Ising triangular tube, with J₁, J₂, J₃ and h

Each cell of an infinite triangular tube has spins a, b and c, each ±1. A prime marks a spin of the previous cell. The energy is the sum over cells of w = J₁(ab + bc + ac) + J₂(aa′ + bb′ + cc′) + J₃(ab′ + bc′ + ca′) − h(a + b + c). Bound the least energy per cell, E₀, over all sequences, for (J₁, J₂, J₃, h) = (7, −4, 6, 1), (4, −1, 2, 1) and (5, 6, −2, 8).

A sequence is a walk v → v′ on 8 states, the last cell, and w(x) is the cost of appending x. For any function u, u(v′) − u(v) telescopes, so E₀ ≥ min [w + u(v′) − u(v)] over all steps. Any cycle's mean cost is an upper bound, and the best u reaches the minimum mean cycle.

For (7, −4, 6, 1), no step is cheaper than appending ++− to +−−, so E₀ ≥ −7 − 4 − 18 − 1 = −30. Howard's policy iteration chooses one step p from each state, at first the cheapest. It keeps the best cycle, reroutes the states that miss it, and solves u(v) = w − (cycle mean) + u(v′) along p. The next round takes the steps of least w + u(v′). The table gives each round's p, after rerouting, and its u.

v | w(+++) | w(++−) | w(+−+) | w(+−−) | w(−++) | w(−+−) | w(−−+) | w(−−−) | p₁ | u₁
+++ | 24 | −6 | −6 | −8 | −6 | −8 | −8 | 18 | +−− | 20
++− | 20 | −26 | 14 | −4 | −10 | −28 | 12 | 22 | −+− | 0
+−+ | 20 | −10 | −26 | −28 | 14 | 12 | −4 | 22 | +−− | 0
+−− | 16 | −30 | −6 | −24 | 10 | −8 | 16 | 26 | ++− | −1
−++ | 20 | 14 | −10 | 12 | −26 | −4 | −28 | 22 | −−+ | 0
−+− | 16 | −6 | 10 | 16 | −30 | −24 | −8 | 26 | −++ | −1
−−+ | 16 | 10 | −30 | −8 | −6 | 16 | −24 | 26 | +−+ | −1
−−− | 12 | −10 | −10 | −4 | −10 | −4 | −4 | 30 | ++− | 19

Round 1: repeating (−+− −++ −−+ +−+ +−− ++−) gives E₀ ≤ −29. Take u = u₁. Then no excess Δ = w + u(v′) − u(v) + 29 is negative:

v | u | Δ(+++) | Δ(++−) | Δ(+−+) | Δ(+−−) | Δ(−++) | Δ(−+−) | Δ(−−+) | Δ(−−−)
+++ | 20 | 53 | 3 | 3 | 0 | 3 | 0 | 0 | 46
++− | 0 | 69 | 3 | 43 | 24 | 19 | 0 | 40 | 70
+−+ | 0 | 69 | 19 | 3 | 0 | 43 | 40 | 24 | 70
+−− | −1 | 66 | 0 | 24 | 5 | 40 | 21 | 45 | 75
−++ | 0 | 69 | 43 | 19 | 40 | 3 | 24 | 0 | 70
−+− | −1 | 66 | 24 | 40 | 45 | 0 | 5 | 21 | 75
−−+ | −1 | 66 | 40 | 0 | 21 | 24 | 45 | 5 | 75
−−− | 19 | 42 | 0 | 0 | 5 | 0 | 5 | 5 | 59

Δ vanishes along +−− → ++− → −+− → −++ → −−+ → +−+ → +−−, which repeats (++− −+− −++ −−+ +−+ +−−), so E₀ = J₂ − J₁ − 3J₃ = −29. No other cycle ties. A cheapest fault, …(++− −+− −++ −−+ +−+ +−−) ++− ++− −+− −++ −−+ +−+ +−− (++− −+− −++ −−+ +−+ +−−)…, pays 3 on ++− → ++−. Now vary J₂ alone. As E₀ is concave, certificates at the crossings and limits (not shown) prove the whole table.

a ground state | E₀ | range
(++−) | 3J₂ − 14 | J₂ ≤ −11/2
(++− −+− −++ −−+ +−+ +−−) | J₂ − 25 | −11/2 ≤ J₂ ≤ 11/2
(++− −++ +−+) | −14 − J₂ | 11/2 ≤ J₂ ≤ 13/2
(++− −−+) | −1 − 3J₂ | J₂ ≥ 13/2

For (4, −1, 2, 1), no step is cheaper than appending ++− to +−−, so E₀ ≥ −4 − 1 − 6 − 1 = −12.

v | w(+++) | w(++−) | w(+−+) | w(+−−) | w(−++) | w(−+−) | w(−−+) | w(−−−) | p₁ | u₁ | p₂ | u₂
+++ | 12 | −4 | −4 | −4 | −4 | −4 | −4 | 12 | ++− | 6 | −+− | 6
++− | 10 | −10 | 2 | −2 | −6 | −10 | 2 | 14 | ++− | 0 | −+− | 0
+−+ | 10 | −6 | −10 | −10 | 2 | 2 | −2 | 14 | +−− | −2 | +−− | 0
+−− | 8 | −12 | −4 | −8 | 0 | −4 | 4 | 16 | ++− | −2 | ++− | −1
−++ | 10 | 2 | −6 | 2 | −10 | −2 | −10 | 14 | −−+ | −4 | −−+ | 0
−+− | 8 | −4 | 0 | 4 | −12 | −8 | −4 | 16 | −++ | −6 | −++ | −1
−−+ | 8 | 0 | −12 | −4 | −4 | 4 | −8 | 16 | +−+ | −4 | +−+ | −1
−−− | 6 | −6 | −6 | −2 | −6 | −2 | −2 | 18 | ++− | 4 | −++ | 5

Gaps are relative to the full range of the energy per cell, from the minimum to the maximum mean cycle, 29.
Round 1: repeating (++−) gives E₀ ≤ −10. A worst step, +++ → −+−, gives E₀ ≥ −4 − 6 − 6 = −16, a gap of 21%.
Round 2: repeating (−+− −++ −−+ +−+ +−− ++−) gives E₀ ≤ −11. Take u = u₂. Then no excess Δ = w + u(v′) − u(v) + 11 is negative:

v | u | Δ(+++) | Δ(++−) | Δ(+−+) | Δ(+−−) | Δ(−++) | Δ(−+−) | Δ(−−+) | Δ(−−−)
+++ | 6 | 23 | 1 | 1 | 0 | 1 | 0 | 0 | 22
++− | 0 | 27 | 1 | 13 | 8 | 5 | 0 | 12 | 30
+−+ | 0 | 27 | 5 | 1 | 0 | 13 | 12 | 8 | 30
+−− | −1 | 26 | 0 | 8 | 3 | 12 | 7 | 15 | 33
−++ | 0 | 27 | 13 | 5 | 12 | 1 | 8 | 0 | 30
−+− | −1 | 26 | 8 | 12 | 15 | 0 | 3 | 7 | 33
−−+ | −1 | 26 | 12 | 0 | 7 | 8 | 15 | 3 | 33
−−− | 5 | 18 | 0 | 0 | 3 | 0 | 3 | 3 | 29

Δ vanishes along +−− → ++− → −+− → −++ → −−+ → +−+ → +−−, which repeats (++− −+− −++ −−+ +−+ +−−), so E₀ = J₂ − J₁ − 3J₃ = −11. No other cycle ties. A cheapest fault, …(++− −+− −++ −−+ +−+ +−−) ++− ++− −+− −++ −−+ +−+ +−− (++− −+− −++ −−+ +−+ +−−)…, pays 1 on ++− → ++−. Now vary h ≥ 0 alone.

a ground state | E₀ | range
(++− −+− −++ −−+ +−+ +−−) | −11 | 0 ≤ h ≤ 2
(++−) | −9 − h | 2 ≤ h ≤ 12
(+++) | 15 − 3h | h ≥ 12

For (5, 6, −2, 8), no step is cheaper than appending −++ to +−−, so E₀ ≥ −5 − 18 − 2 − 8 = −33.

v | w(+++) | w(++−) | w(+−+) | w(+−−) | w(−++) | w(−+−) | w(−−+) | w(−−−) | p₁ | u₁ | p₂ | u₂
+++ | 3 | −9 | −9 | −1 | −9 | −1 | −1 | 27 | ++− | 16 | ++− | 16
++− | −5 | 7 | −25 | 7 | −17 | 15 | −17 | 35 | +−+ | 0 | +−+ | 0
+−+ | −5 | −17 | 7 | 15 | −25 | −17 | 7 | 35 | −++ | 0 | −++ | 0
+−− | −13 | −1 | −9 | 23 | −33 | −1 | −9 | 43 | −++ | −8 | −++ | −8
−++ | −5 | −25 | −17 | −17 | 7 | 7 | 15 | 35 | ++− | 0 | ++− | 0
−+− | −13 | −9 | −33 | −9 | −1 | 23 | −1 | 43 | +−+ | −8 | +−+ | −8
−−+ | −13 | −33 | −1 | −1 | −9 | −9 | 23 | 43 | ++− | −8 | ++− | −8
−−− | −21 | −17 | −17 | 7 | −17 | 7 | 7 | 51 | +++ | 20 | ++− | 8

Gaps are relative to the full range, 76.
Round 1: repeating (+−+ −++ ++−) gives E₀ ≤ −25. A worst step, −−− → ++−, gives E₀ ≥ −17 − 20 = −37, a gap of 16%.
Round 2: repeating (+−+ −++ ++−) gives E₀ ≤ −25. Take u = u₂. Then no excess Δ = w + u(v′) − u(v) + 25 is negative:

v | u | Δ(+++) | Δ(++−) | Δ(+−+) | Δ(+−−) | Δ(−++) | Δ(−+−) | Δ(−−+) | Δ(−−−)
+++ | 16 | 28 | 0 | 0 | 0 | 0 | 0 | 0 | 44
++− | 0 | 36 | 32 | 0 | 24 | 8 | 32 | 0 | 68
+−+ | 0 | 36 | 8 | 32 | 32 | 0 | 0 | 24 | 68
+−− | −8 | 36 | 32 | 24 | 48 | 0 | 24 | 16 | 84
−++ | 0 | 36 | 0 | 8 | 0 | 32 | 24 | 32 | 68
−+− | −8 | 36 | 24 | 0 | 16 | 32 | 48 | 24 | 84
−−+ | −8 | 36 | 0 | 32 | 24 | 24 | 16 | 48 | 84
−−− | 8 | 12 | 0 | 0 | 16 | 0 | 16 | 16 | 76

Δ vanishes along −−+ → ++− → −−+, which repeats (++− −−+), so E₀ = J₃ − J₁ − 3J₂ = −25. Other cycles, such as (+−+ −+−), (+−− −++) and (++− +−+ −++), have no excess either. In all, 9 steps on 6 states lie on such cycles. The largest eigenvalue of their adjacency matrix is the root 1.6180 of x² − x − 1, whose logarithm, 0.481, is the residual entropy per cell. Now vary J₃ alone.

a ground state | E₀ | range
(++− +−+ −++) | 3J₃ − 19 | J₃ ≤ −2
(++− −−+) | J₃ − 23 | −2 ≤ J₃ ≤ 2
(++− −++ +−+) | −19 − J₃ | 2 ≤ J₃ ≤ 8
(+++ −−−) | −3 − 3J₃ | J₃ ≥ 8